A ground-state bootstrap for the chain with the chiral three-spin term XXZ in a field

Each site n ∈ ℤ has a spin ½, with Pauli matrices Xₙ, Yₙ, Zₙ, and

H = Σₙ [XₙXₙ₊₁Zₙ₊₂ − 0.75 Zₙ].

Without a trial state, bound ⟨ZₙZₙ₊₁⟩ and the energy per site, e, in every translation-invariant ground state.

Bounds are rounded outwards (lower ones down, upper ones up). Widths and percentages come from the printed bounds.

A ground state is stationary and no local operator A can lower its energy, so ⟨[H, A]⟩ = 0 and ⟨A†[H, A]⟩ ≥ 0. Here

[H, Xₙ] = 2i(−0.75Yₙ + Xₙ₋₂Xₙ₋₁Yₙ),
[H, Yₙ] = 2i(0.75Xₙ − Xₙ₋₂Xₙ₋₁Xₙ + Xₙ₋₁ZₙZₙ₊₁ + ZₙXₙ₊₁Zₙ₊₂),
[H, Zₙ] = 2i(−Xₙ₋₁YₙZₙ₊₁ − YₙXₙ₊₁Zₙ₊₂).

A semidefinite program over locally translation-invariant density matrices on four spins gives only ⟨ZₙZₙ₊₁⟩ ≥ −1. Each line adds one equation, or the real part of one inequality, rescaled and with its strings translated to the origin. It was picked for its gain and brevity, from up to 12 violated ones tried at that step. Its value at the previous optimum and the program's new bound follow.
- A = X₂ + 2Z₁X₂ + 2iZ₁Y₂: ⟨5Z₁ + 4Z₁Z₂ − 12X₁X₂Z₃⟩ ≥ 8 (was −4.00), and now ⟨ZₙZₙ₊₁⟩ ≥ −0.263.
- A = Z₁Y₂X₄: ⟨Z₁X₂X₄ − Z₁Y₂Y₄⟩ = 0 (was −0.30), and now ⟨ZₙZₙ₊₁⟩ ≥ −0.261.
- A = Z₁Y₂X₃: ⟨4Y₁Z₂Y₃ + 3Z₁X₂X₃ − 3Z₁Y₂Y₃ + 4Z₁Z₂Z₄⟩ = 0 (was −0.57), and now ⟨ZₙZₙ₊₁⟩ ≥ −0.255.
- A = X₁Y₂: ⟨3X₁X₂ − 3Y₁Y₂ + 4Z₁Z₂ − 4X₁X₃ + 4X₁X₂Y₃Y₄ + 4X₁Z₂X₃Z₄⟩ = 0 (was −0.39), and now ⟨ZₙZₙ₊₁⟩ ≥ −0.252.

Starting afresh from ⟨ZₙZₙ₊₁⟩ ≤ 1:
- A = 2X₁X₂ + 2iY₁X₂ + Z₁Z₂: ⟨24Z₁ + 13X₁X₂ + 3Y₁Y₂ − 16Z₁Z₂ − 4X₁X₃ − 36X₁X₂Z₃ + 8X₁Z₂X₃ − 4X₁X₂Y₃Y₄ + 4X₁Z₂X₃Z₄⟩ ≥ 12 (was −16.00), and now ⟨ZₙZₙ₊₁⟩ ≤ 0.972.
- A = Z₁Y₂X₃: ⟨4Y₁Z₂Y₃ + 3Z₁X₂X₃ − 3Z₁Y₂Y₃ + 4Z₁Z₂Z₄⟩ = 0 (was 2.74), and now ⟨ZₙZₙ₊₁⟩ ≤ 0.889.
- A = Y₁X₂: ⟨3X₁X₂ − 3Y₁Y₂ + 4Z₁Z₃ − 4X₁X₂X₃X₄⟩ = 0 (was 3.91), and now ⟨ZₙZₙ₊₁⟩ ≤ 0.853.
- A = 2X₁X₂ + iX₁Y₂ + iY₁X₂: ⟨6Z₁ + 4X₁X₂ − 3Z₁Z₂ − 7X₁X₂Z₃ + Y₁Y₂Z₃ − X₁X₂Z₄ + 2X₁X₂Z₃Z₄⟩ ≥ 3 (was 2.74), and now ⟨ZₙZₙ₊₁⟩ ≤ 0.846.

Starting afresh from e ≤ 1.031:
- A = X₁X₂ + iY₁X₂ − Y₁Y₂: ⟨15Z₁ + 4X₁X₂ − 6Z₁Z₂ − 12X₁X₂Z₃ − 4X₁X₂Z₄ + 4X₁X₂Z₃Z₄⟩ ≥ 6 (was −26.09), and now e ≤ 0.001.
- A = X₂ + 2Z₁X₂ + 2iZ₁Y₂: ⟨5Z₁ + 4Z₁Z₂ − 12X₁X₂Z₃⟩ ≥ 8 (was −4.00), and now e ≤ −0.448.
- A = Z₁X₂ + iZ₁Y₂: ⟨3Z₁ − 4X₁X₂Z₃⟩ ≥ 3 (was 1.79), and now e ≤ −0.749.

The state may be averaged over complex conjugation and over the Pauli strings that commute with H, which settles many equations. With the remaining ones that fit the window (for single strings A within it), and the inequalities of all A on k adjacent spins, the bounds are as follows. Widths are those of e, relative to the estimate |e| ≈ 0.99103 from the trial state below.

spins | k | equations | ⟨ZₙZₙ₊₁⟩ | e | width / |e| | time
3 | 1 | 0 | −0.922 to 1 | −1.185 to 0.001 | 120% | 0.1 s
4 | 2 | 4 | −0.174 to 0.834 | −1.031 to −0.749 | 28% | 0.1 s
5 | 3 | 18 | 0.654 to 0.823 | −0.99174 to −0.953 | 3.9% | 0.7 s
6 | 3 | 77 | 0.698 to 0.819 | −0.99174 to −0.960 | 3.2% | 8 s

A matrix-product state of bond dimension 32 has ⟨ZₙZₙ₊₁⟩ = 0.8144 and proves e ≤ −0.99103. On six spins:

conditions | ⟨ZₙZₙ₊₁⟩
equations only | −0.617 to 0.822
equations, k = 1 | −0.586 to 0.819
equations, k = 2 | 0.172 to 0.819
equations, k = 3 | 0.698 to 0.819
e ≤ −0.99103 only | 0.790 to 0.829
equations, k = 3, e ≤ −0.99103 | 0.8061 to 0.8147

The interval from commutators, of width 0.121, is 3.1 times wider than the one from the trial energy, of width 0.039. On six spins positivity alone gives e ≥ −0.99174, and commutators add nothing to these digits. Without a trial state, the best bounds are 0.698 ≤ ⟨ZₙZₙ₊₁⟩ ≤ 0.819 and −0.99174 ≤ e ≤ −0.960. They come from the first table's row for six spins. The programs' certificates are not printed.